The ground-state spin of Fe₇ as a sulfide-bridged vertex-sharing double cubane

All 7 sites are Fe²⁺ (s = 2). H = Σ J Sᵢ·Sⱼ over 12 bonds (model values, cm⁻¹):
J = 150 on 1–2, 1–3, 2–3, 5–6, 5–7, 6–7
J = 100 on 1–4, 2–4, 3–4, 4–5, 4–6, 4–7
Without diagonalizing, which total spin from 0 to 14 has the least energy E(S)? M is the total Sᶻ.

Bounds are rounded outwards (lower ones down, upper ones up) unless marked “about”. Differences and the percentage come from the printed bounds.

Lieb–Mattis fails on the loop 1–2–3–1, with its 3 antiferromagnetic bonds. A best collinear state turns 2, 4, 5 down and frustrates 1–3, 2–4, 4–5, 6–7, for an energy −6000 + 2×2000 = −2000 and |M| = 2.

S(A) sums the spins on the sites A, and a ⊗ b → c gives the sizes of two spins and of their sum. In a coupled state Sᵢ acts as gᵢS(A) (projection theorem), with g = 1 at first. Joining A to B adds the energy K times the product S(A)·S(B), where K = Σ J gᵢgⱼ over the bonds between them:
  S₂ with S₃, 2 ⊗ 2 → 1: product (2 − 6 − 6)/2 = −5, K = 150, energy −750; g scales by 1/2 and 1/2.
  S₁ with S(2,3), 2 ⊗ 1 → 1: product (2 − 6 − 2)/2 = −3, K = 2×150×(1/2) = 150, energy −450; g scales by (6 − 3)/2 = 3/2 and −1/2.
  S₅ with S₇, 2 ⊗ 2 → 3: product (12 − 6 − 6)/2 = 0, K = 150, energy 0; g scales by 1/2 and 1/2.
  S(5,7) with S₆, 3 ⊗ 2 → 1: product (2 − 12 − 6)/2 = −8, K = 2×150×(1/2) = 150, energy −1200; g scales by (12 − 8)/2 = 2 and −1.
  S(1,2,3) with S₄, 1 ⊗ 2 → 1: product (2 − 2 − 6)/2 = −3, K = 100×(3/2) + 2×100×(−1/4) = 100, energy −300; g scales by (2 − 3)/2 = −1/2 and 3/2.
  S(1,2,3,4) with S(5,6,7), 1 ⊗ 1 → 0: product (0 − 2 − 2)/2 = −2, K = 2×100×(3/2) + 100×(−1)×(3/2) = 150, energy −300.
So min E ≤ −750 − 450 − 1200 − 2×300 = −3000, with S = 0. DMRG finds nothing lower, which leaves E(0) ≤ −3000. Any sector with a lower bound above that is out.

Split H − 200M into solvable pieces, whose minima add up to a lower bound. M′ is a piece's own M:
  25 S(1,2,3)² − 100M′ is least at spin 1: 25×2 − 100×1 = −50; likewise S(5,6,7)²
  50 S(1,2,3,4)² − 100M′ is least at spin 0: 50×0 − 100×0 = 0; likewise S(4,5,6,7)²
Bonds in several pieces get their full J: 100 + 50 = 150 on 1–2 (and bonds equivalent by symmetry). The pieces' fields total 2×100 = 200 on every site. Subtract the squares' s(s+1) terms, 3300. The sum is −2×50 − 3300 = −3400, so at M = S, E(S) ≥ −3400 + 200S. That reaches −3000 at S = 2, and excludes S ≥ 3.

A moment bound minimizes ⟨H⟩ requiring only ⟨O†O⟩ ≥ 0 for spin polynomials O of a given degree (at degree 3, scalars and vectors on connected sites), and that S² acts as S(S+1) in the moments used. Optimality adds two facts about a sector's lowest state: ⟨[H, Sᵢ·Sⱼ×Sₖ]⟩ = 0, and ⟨[O, [H, O]]⟩ ≥ 0 for O = Σ c Sᵢ·Sⱼ. Certified bounds on E(S) (costs are for S = 0), with a dash where one wasn't run:
S | multiplets | degree 1 (3 moments, <0.1 s) ≥ | degree 2 (19, <0.1 s) ≥ | + optimality (19, <0.1 s) ≥ | + degree 3 (62, 0.7 s) ≥ | trial ≤
0 | 260 | −3075.1 | −3000.1 | −3000.1 | −3000.1 | −3000.0
1 | 735 | −3086.7 | −2941.0 | −2941.0 | −2937.6 | −2899.9
2 | 1085 | −3000.1 | −2804.6 | – | – | –
The spins not listed are already excluded.

Degree 1 removes none; degree 2 removes S = 1 and 2. E(0) is enclosed to 0.1 cm⁻¹ (0.0033% of 3000). So the ground state has S = 0, and not the collinear 2. The lowest level of another spin lies between −2937.6 + 3000 = 62.4 and −2899.9 + 3000.1 = 100.2 cm⁻¹ higher. In H − hM, no higher spin crosses before h = 62.4 cm⁻¹, about 67 T at g = 2 (0.9337 cm⁻¹ per tesla).

Uncertified, symmetrized ⟨Sᵢ·Sⱼ⟩ at S = 0 in the last relaxation (trial state in brackets), for one bond of each symmetry class: −2.67 (−2.67) on 1–2, −1.00 (−1.00) on 1–4.